OHe⁹⁺ at a bond length of 0.15: bounding the mean inverse distance from the nucleus of charge 2 from both sides by a moment bootstrap

An electron moves around two fixed nuclei on the z axis: A, of charge 8, at z = −0.075, and B, of charge 2, at z = 0.075. Its distances are a from A and b from B. E is the ground-state energy. In atomic units, without the constant Coulomb energy between A and B,
  H = −∇²/2 + V, with V = −8/a − 2/b.
Take it as known from a trial state that E ≤ −43.3337. The trial state's other means are not bounds, however. The task is to bound the mean inverse distance from the nucleus of charge 2 in the exact state, without a basis set.

Use the prolate spheroidal coordinates λ = 20(a + b)/3 and μ = 20(a − b)/3, and let p = λ² − μ², so that λ ≥ 1, −1 ≤ μ ≤ 1 and V = 80μ/p − 400λ/(3p). The lowest state is unique and has no nodes, so it is a function of λ and μ. With Δ = ∇²,
  |∇λ|² = 1600(λ² − 1)/(9p), |∇μ|² = 1600(1 − μ²)/(9p), ∇λ·∇μ = 0, Δλ = 3200λ/(9p), Δμ = −3200μ/(9p).
The quantity to bound is the mean of O = 40λ/(3p) + 40μ/(3p). In the trial state, which comes from a large variational calculation, this mean is about 6.01 (computed).

Let ψ be the lowest state, ⟨X⟩ the mean of X with weight |ψ|², and g = ∇ ln ψ. For any function f, ⟨f(H − E)⟩ = 0, which after integrating by parts reads
  ⟨f|g|²/2 + f(V − E) − Δf/4⟩ = 0.
For any vector field Y, integrating by parts gives
  ⟨Y·g + div Y/2⟩ = 0,
where div(h∇v) = ∇h·∇v + hΔv. Here Y and ∇f must stay bounded near the charges, have no jumps, and grow at most like a power, so that no boundary term is left. The bootstrap keeps a few of these identities, forgets that they come from a wave function, and allows any probability distribution of the configuration and of g that satisfies them. The bound is the most extreme mean of any allowed distribution. An identity that this distribution already satisfies can't improve it alone. One that it violates may not either, if other distributions tie with it. To prove a bound, add the identities with multipliers, so that f and Y become sums. Completing the square in g gives
  ⟨f(V − E) − Δf/4 + div Y/2 − |Y|²/(2f)⟩ ≤ 0, provided that f ≥ 0.
As f ≥ 0, this stays true with E raised to −43.3337. Call the function in these brackets U. Then if O + U ≥ C everywhere, ⟨O⟩ ≥ C, and if O − U ≤ C everywhere, ⟨O⟩ ≤ C. “Proved” means that this was verified rigorously for all configurations by Bernstein subdivision. Proved bounds are rounded outwards. Limits are for ε → 0⁺, and a vanishing probability can still add to a mean that is large there. The distributions are rounded, so they meet even the kept identities only to within about 3% of their terms.

Each round scans a list of 26 simple identities for single additions, taking each f with its matching Y. It also looks for groups, by adding all the identities up to some degree and, if they gain, dropping the least useful in turn. It sets aside additions that gain too little, are numerically doubtful, or would bring more than 6 new identities or 14 in all. Of the rest it keeps the one with the largest estimate of ln(old gap/new gap)/(n + 1), even if another has a better bound. Here n is the number of identities added, and the gap is to the trial state's mean of O. Any other additions shown are picked afterwards, and only if their bounds are worse and don't nearly tie. The tests on the distributions also come afterwards, and play no part in the choice.

First the lower bound. Start with (1) and (2):
  (1) f = 1: ⟨|g|²⟩/2 + 80⟨μ/p⟩ − 400⟨λ/p⟩/3 − E = 0.
  (2) Y = ∇λ: ⟨∇λ·g⟩ + 1600⟨λ/p⟩/9 = 0.
These alone give nothing beyond the range of O itself (computed).

Round 1. Some of the candidate identities:
  (3) Y = μ∇λ: ⟨μ∇λ·g⟩ + 1600⟨λμ/p⟩/9 = 0.
  (4) Y = ∇μ: ⟨∇μ·g⟩ − 1600⟨μ/p⟩/9 = 0.
  (5) f = μ: ⟨μ|g|²⟩/2 + 800⟨μ/p⟩/9 − 400⟨λμ/p⟩/3 + 80⟨μ²/p⟩ − E⟨μ⟩ = 0.
Adding identities to those kept so far would give (computed):
  (3): no gain (meaning under about 1% of what is left to gain)
  (4): ⟨O⟩ ≥ 5.7
  (3) and (5): no gain
Keep (4). With f = 0.5 and Y = 0.3∇λ + 0.3∇μ, ⟨O⟩ ≥ 5.66 is proved.
The allowed distribution with the smallest ⟨O⟩ is about this one (computed), which no wave function has:
  probability 0.47 at λ = 3, μ = 1 (on the axis, 0.15 from B), with g = −0.6∇λ − 0.6∇μ
  probability 0.39 at λ = 3, μ = −1 (on the axis, 0.15 from A), with g = −0.6∇λ − 0.6∇μ
  probability 0.14 at λ = 1, μ = −0.5 (between A and B, 0.038 from A), with g = −0.6∇λ − 0.6∇μ

Round 2. Some of the candidate identities, tested on this distribution with E = −43.3337:
  (5) as above.
    Here the left side is 0.3 − 7.4 + 8.4 + 12.3 + 0.4 ≈ 14.0.
  (3) as above.
    Here the left side is −8.5 − 11.3 ≈ −19.8.
  (6) Y = μ∇μ: ⟨μ∇μ·g⟩ + 800⟨1/p⟩/9 − 800⟨μ²/p⟩/3 = 0.
    Here the left side is 7.5 + 26.1 − 41.1 ≈ −7.5.
  (7) f = λ: ⟨λ|g|²⟩/2 − 800⟨λ/p⟩/9 − 400⟨λ²/p⟩/3 + 80⟨λμ/p⟩ − E⟨λ⟩ = 0.
    Here the left side is 87 − 45 − 154 − 5 + 118 ≈ 1.
  (8) Y = λ∇λ: ⟨λ∇λ·g⟩ + 800⟨λ²/p⟩/3 − 800⟨1/p⟩/9 = 0.
    Here the left side is −275 + 308 − 26 ≈ 7.
  (9) Y = λ∇μ: ⟨λ∇μ·g⟩ − 1600⟨λμ/p⟩/9 = 0.
    Here the left side is −14.9 + 11.3 ≈ −3.6.
  (10) f = μ²: ⟨μ²|g|²⟩/2 − 800⟨1/p⟩/9 + 800⟨μ²/p⟩/3 − 400⟨λμ²/p⟩/3 + 80⟨μ³/p⟩ − E⟨μ²⟩ = 0.
    Here the left side is 28.6 − 26.1 + 41.1 − 49.2 − 1.1 + 38.8 ≈ 32.1.
  (11) Y = μ²∇λ: ⟨μ²∇λ·g⟩ + 1600⟨λμ²/p⟩/9 = 0.
    Here the left side is −91.7 + 65.6 ≈ −26.1.
Adding identities to those kept so far would give (computed):
  (3), (5), (6), (7), (8) and (9): ⟨O⟩ ≥ 5.93
  (6): no gain
  (7) and (8): no gain
  (9): no gain
  (10) and (11): no gain
Keep (3), (5), (6), (7), (8) and (9). Leaving one of them out would give, for example (computed):
  (3), (5), (6), (7) and (8) alone: ⟨O⟩ ≥ 5.73
  (3), (5), (6), (7) and (9) alone: ⟨O⟩ ≥ 5.70
With f = 0.5499 + 0.0695λ − 0.09μ and Y = (0.3636 + 0.0485λ − 0.065μ)∇λ + (0.261 + 0.043λ − 0.06μ)∇μ, ⟨O⟩ ≥ 5.927 is proved.
The allowed distribution with the smallest ⟨O⟩ is about this one (computed), which no wave function has:
  probability 0.319 at λ = 2.44, μ = 0.47 (0.15 from B), with g = −0.667∇λ − 0.499∇μ
  probability 0.29 at λ = 2.7, μ = −1 (on the axis, 0.13 from A), with g = −0.676∇λ − 0.528∇μ
  probability 0.21 at λ = 1.72, μ = −0.06 (0.12 from A), with g = −0.668∇λ − 0.502∇μ
  probability 0.067 at λ = 1, μ = −0.59 (between A and B, 0.031 from A), with g = −0.67∇λ − 0.505∇μ
  probability 0.063 at λ = 2.44, μ = −1 (on the axis, 0.11 from A), with g = −0.676∇λ − 0.526∇μ
  probability 0.051 at λ = 2.04, μ = 0.16 (0.14 from B), with g = −0.668∇λ − 0.501∇μ
  probability 0.31ε at λ = 1/ε + 1, μ = 0 (far away, in the midplane), with g = −0.698∇λ − 0.619∇μ

Round 3. Some of the candidate identities, tested on this distribution with E = −43.3337:
  (10) as above.
    Here the left side is 17.6 − 26.7 + 28.7 − 29.6 − 5.9 + 19.5 ≈ 3.6.
  (11) as above.
    Here the left side is −49.8 + 39.5 ≈ −10.3.
  (12) Y = λμ∇μ: ⟨λμ∇μ·g⟩ + 800⟨λ/p⟩/9 − 800⟨λμ²/p⟩/3 = 0.
    Here the left side is −0.6 + 48.1 − 59.3 ≈ −11.8.
Adding identities to those kept so far would give (computed):
  (10) and (11): ⟨O⟩ ≥ 5.974
  (12): ⟨O⟩ ≥ 5.960
Keep (10) and (11). Leaving one of them out would give, for example (computed):
  (11) alone: ⟨O⟩ ≥ 5.958
  (10) alone: ⟨O⟩ ≥ 5.934
With f = 0.49753 + 0.0703λ − 0.1212μ − 0.009μ² and Y = (0.3297 + 0.049λ − 0.0857μ − 0.009μ²)∇λ + (0.2285 + 0.04λ − 0.077μ)∇μ, ⟨O⟩ ≥ 5.973 is proved.
The allowed distribution with the smallest ⟨O⟩ is about this one (computed), which no wave function has:
  probability 0.396 at λ = 2.12, μ = −0.83 (0.097 from A), with g = −0.673∇λ − 0.509∇μ
  probability 0.33 at λ = 1.95, μ = 0.47 (0.11 from B), with g = −0.665∇λ − 0.47∇μ
  probability 0.19 at λ = 5.31, μ = −0.28 (0.38 from A), with g = −0.678∇λ − 0.512∇μ
  probability 0.084 at λ = 1, μ = −0.46 (between A and B, 0.041 from A), with g = −0.67∇λ − 0.489∇μ

Round 4. Some of the candidate identities, tested on this distribution with E = −43.3337:
  (12) as above.
    Here the left side is 3.9 + 48.2 − 57.9 ≈ −5.8.
  (13) f = λμ: ⟨λμ|g|²⟩/2 + 80⟨λμ²/p⟩ − 400⟨λ²μ/p⟩/3 − E⟨λμ⟩ = 0.
    Here the left side is −28.7 + 17.4 + 43.4 − 31.0 ≈ 1.1.
  (14) Y = λμ∇λ: ⟨λμ∇λ·g⟩ + 800⟨λ²μ/p⟩/3 − 800⟨μ/p⟩/9 = 0.
    Here the left side is 81.5 − 86.9 + 8.4 ≈ 3.0.
  (15) f = λ²: ⟨λ²|g|²⟩/2 + 800⟨1/p⟩/9 − 800⟨λ²/p⟩/3 − 400⟨λ³/p⟩/3 + 80⟨λ²μ/p⟩ − E⟨λ²⟩ = 0.
    Here the left side is 331 + 28 − 297 − 372 − 26 + 367 ≈ 31.
  (16) Y = λ²∇λ: ⟨λ²∇λ·g⟩ + 3200⟨λ³/p⟩/9 − 1600⟨λ/p⟩/9 = 0.
    Here the left side is −936 + 993 − 96 ≈ −39.
Adding identities to those kept so far would give (computed):
  (12): ⟨O⟩ ≥ 5.985
  (13) and (14): ⟨O⟩ ≥ 5.983
  (15) and (16): ⟨O⟩ ≥ 5.982
Keep (12). With f = 0.5034 + 0.07591λ − 0.11797μ − 0.008μ² and Y = (0.3354 + 0.053λ − 0.0826μ − 0.006μ²)∇λ + (0.234 + 0.042λ − 0.07μ − 0.0033λμ)∇μ, ⟨O⟩ ≥ 5.984 is proved.

Now the upper bound. Start with (1) and (2).
With f = 0.166 and Y = 0.2∇λ, ⟨O⟩ ≤ 14.3 is proved.
The allowed distribution with the largest ⟨O⟩ is about this one (computed), which no wave function has:
  probability 1 at λ = 3, μ = 1 (on the axis, 0.15 from B), with g = −1.2∇λ
  probability 1.1ε at λ = 1, μ = ε − 1 (at A), with g = −1.2∇λ
  probability 0.56ε at λ = 1 + ε, μ = 1 (at B), with g = −1.2∇λ

Round 1. Some of the candidate identities, tested on this distribution with E = −43.3337:
  (10) as above.
    Here the left side is 128 − 85 + 255 − 161 − 12 + 43 ≈ 168.
  (11) as above.
    Here the left side is −213 + 214 ≈ 1.
  (5) as above.
    Here the left side is 128 − 13 − 14 + 76 + 43 ≈ 220.
  (3) as above.
    Here the left side is −213 + 19 ≈ −194.
  (4) as above.
    Here the left side is 0 + 25.8 ≈ 25.8.
  (6) as above.
    Here the left side is 0 + 85 − 255 ≈ −170.
Adding identities to those kept so far would give (computed):
  (10) and (11): ⟨O⟩ ≤ 8.3
  (3) and (5): ⟨O⟩ ≤ 12.4
  (4): ⟨O⟩ ≤ 13.7
  (6): ⟨O⟩ ≤ 7.7
Keep (6). With f = 0.17 and Y = 0.153∇λ − 0.06μ∇μ, ⟨O⟩ ≤ 7.81 is proved.
The allowed distribution with the largest ⟨O⟩ is about this one (computed), which no wave function has:
  probability 0.73 at λ = 1.69, μ = −0.62 (0.080 from A), with g = −0.9∇λ − 0.22∇μ
  probability 0.27 at λ = 1.68, μ = 0.64 (0.078 from B), with g = −0.9∇λ + 0.23∇μ

Round 2. Some of the candidate identities, tested on this distribution with E = −43.3337:
  (9) as above.
    Here the left side is −7.5 + 33.6 ≈ 26.1.
  (5) as above.
    Here the left side is −15.4 − 9.9 + 25.2 + 12.7 − 12.1 ≈ 0.5.
  (3) as above.
    Here the left side is 33.5 − 33.6 ≈ −0.1.
  (4) as above.
    Here the left side is −4.4 + 19.8 ≈ 15.4.
  (7) as above.
    Here the left side is 93 − 61 − 155 − 15 + 73 ≈ −65.
  (15) as above.
    Here the left side is 157 + 36 − 309 − 261 − 26 + 123 ≈ −280.
  (17) Y = μ²∇μ: ⟨μ²∇μ·g⟩ + 1600⟨μ/p⟩/9 − 3200⟨μ³/p⟩/9 = 0.
    Here the left side is −1.6 − 19.8 + 14.6 ≈ −6.8.
  (8) as above.
    Here the left side is −203 + 309 − 36 ≈ 70.
Adding identities to those kept so far would give (computed):
  (9): ⟨O⟩ ≤ 7.53
  (3) and (5): no gain
  (4), (7), (9), (15) and (17): ⟨O⟩ ≤ 6.34
  (7) and (8): no gain
Keep (4), (7), (9), (15) and (17). Leaving one of them out would give, for example (computed):
  (4), (7), (9) and (15) alone: ⟨O⟩ ≤ 6.83
  (4), (7), (9) and (17) alone: ⟨O⟩ ≤ 6.99
With f = 1.0608 − 0.038λ + 0.004λ² and Y = 0.701∇λ + (0.42 − 0.009λ − 0.134μ − 0.026μ²)∇μ, ⟨O⟩ ≤ 6.35 is proved.
The allowed distribution with the largest ⟨O⟩ is about this one (computed), which no wave function has:
  probability 0.503 at λ = 1.63, μ = −0.2 (0.11 from A), with g = −0.694∇λ − 0.427∇μ
  probability 0.28 at λ = 3.9, μ = −0.4 (0.26 from A), with g = −0.72∇λ − 0.446∇μ
  probability 0.11 at λ = 4.1, μ = −1 (on the axis, 0.23 from A), with g = −0.721∇λ − 0.505∇μ
  probability 0.057 at λ = 1.35, μ = −1 (on the axis, 0.026 from A), with g = −0.689∇λ − 0.507∇μ
  probability 0.05 at λ = 1.55, μ = 0.98 (0.043 from B), with g = −0.693∇λ − 0.247∇μ

Round 3. Some of the candidate identities, tested on this distribution with E = −43.3337:
  (5) as above.
    Here the left side is −13.8 − 7.8 + 21.5 + 9.6 − 14.3 ≈ −4.8.
  (3) as above.
    Here the left side is 36.6 − 28.6 ≈ 8.0.
  (8) as above.
    Here the left side is −273 + 299 − 29 ≈ −3.
Adding identities to those kept so far would give (computed):
  (8): ⟨O⟩ ≤ 6.31
  (3), (5) and (8): ⟨O⟩ ≤ 6.21
Keep (3), (5) and (8). Leaving one of them out would give, for example (computed):
  (3) and (5) alone: ⟨O⟩ ≤ 6.30
  (5) and (8) alone: ⟨O⟩ ≤ 6.30
With f = 0.6774 − 0.073λ + 0.11μ + 0.0033λ² and Y = (0.4362 − 0.03λ + 0.08μ)∇λ + (0.32 − 0.0406λ − 0.0446μ − 0.027μ²)∇μ, ⟨O⟩ ≤ 6.22 is proved.
The allowed distribution with the largest ⟨O⟩ is about this one (computed), which no wave function has:
  probability 0.466 at λ = 1.6, μ = −0.24 (0.10 from A), with g = −0.68∇λ − 0.487∇μ
  probability 0.34 at λ = 3.8, μ = −0.07 (0.28 from A), with g = −0.72∇λ − 0.383∇μ
  probability 0.09 at λ = 1.5, μ = −1 (on the axis, 0.038 from A), with g = −0.669∇λ − 0.595∇μ
  probability 0.082 at λ = 3.9, μ = −1 (on the axis, 0.22 from A), with g = −0.719∇λ − 0.538∇μ
  probability 0.022 at λ = 1.3, μ = 1 (on the axis, 0.023 from B), with g = −0.684∇λ − 0.28∇μ

Round 4. Some of the candidate identities, tested on this distribution with E = −43.3337:
  (16) as above.
    Here the left side is −863 + 964 − 99 ≈ 2.
  (12) as above.
    Here the left side is 6.3 + 49.7 − 50.5 ≈ 5.5.
  (18) Y = μ³∇λ: ⟨μ³∇λ·g⟩ + 1600⟨λμ³/p⟩/9 = 0.
    Here the left side is 19.0 − 16.6 ≈ 2.4.
  (19) f = μ³: ⟨μ³|g|²⟩/2 − 800⟨μ/p⟩/3 + 1600⟨μ³/p⟩/3 − 400⟨λμ³/p⟩/3 + 80⟨μ⁴/p⟩ − E⟨μ³⟩ = 0.
    Here the left side is −6.7 + 24.6 − 25.9 + 12.4 + 8.8 − 6.8 ≈ 6.4.
  (14) as above.
    Here the left side is 77.7 − 89.1 + 8.2 ≈ −3.2.
Adding identities to those kept so far would give (computed):
  (16): ⟨O⟩ ≤ 6.207
  (12): ⟨O⟩ ≤ 6.205
  (14): no gain
  (18) and (19): ⟨O⟩ ≤ 6.168
Keep (18) and (19). Leaving one of them out would give, for example (computed):
  (18) alone: no gain
  (19) alone: ⟨O⟩ ≤ 6.200
With f = 0.6894 − 0.073λ + 0.126μ + 0.0033λ² + 0.006μ³ and Y = (0.44375 − 0.03λ + 0.09μ + 0.0044μ³)∇λ + (0.334 − 0.0397λ − 0.0363μ − 0.022μ²)∇μ, ⟨O⟩ ≤ 6.176 is proved.

Together, 5.984 ≤ ⟨O⟩ ≤ 6.176.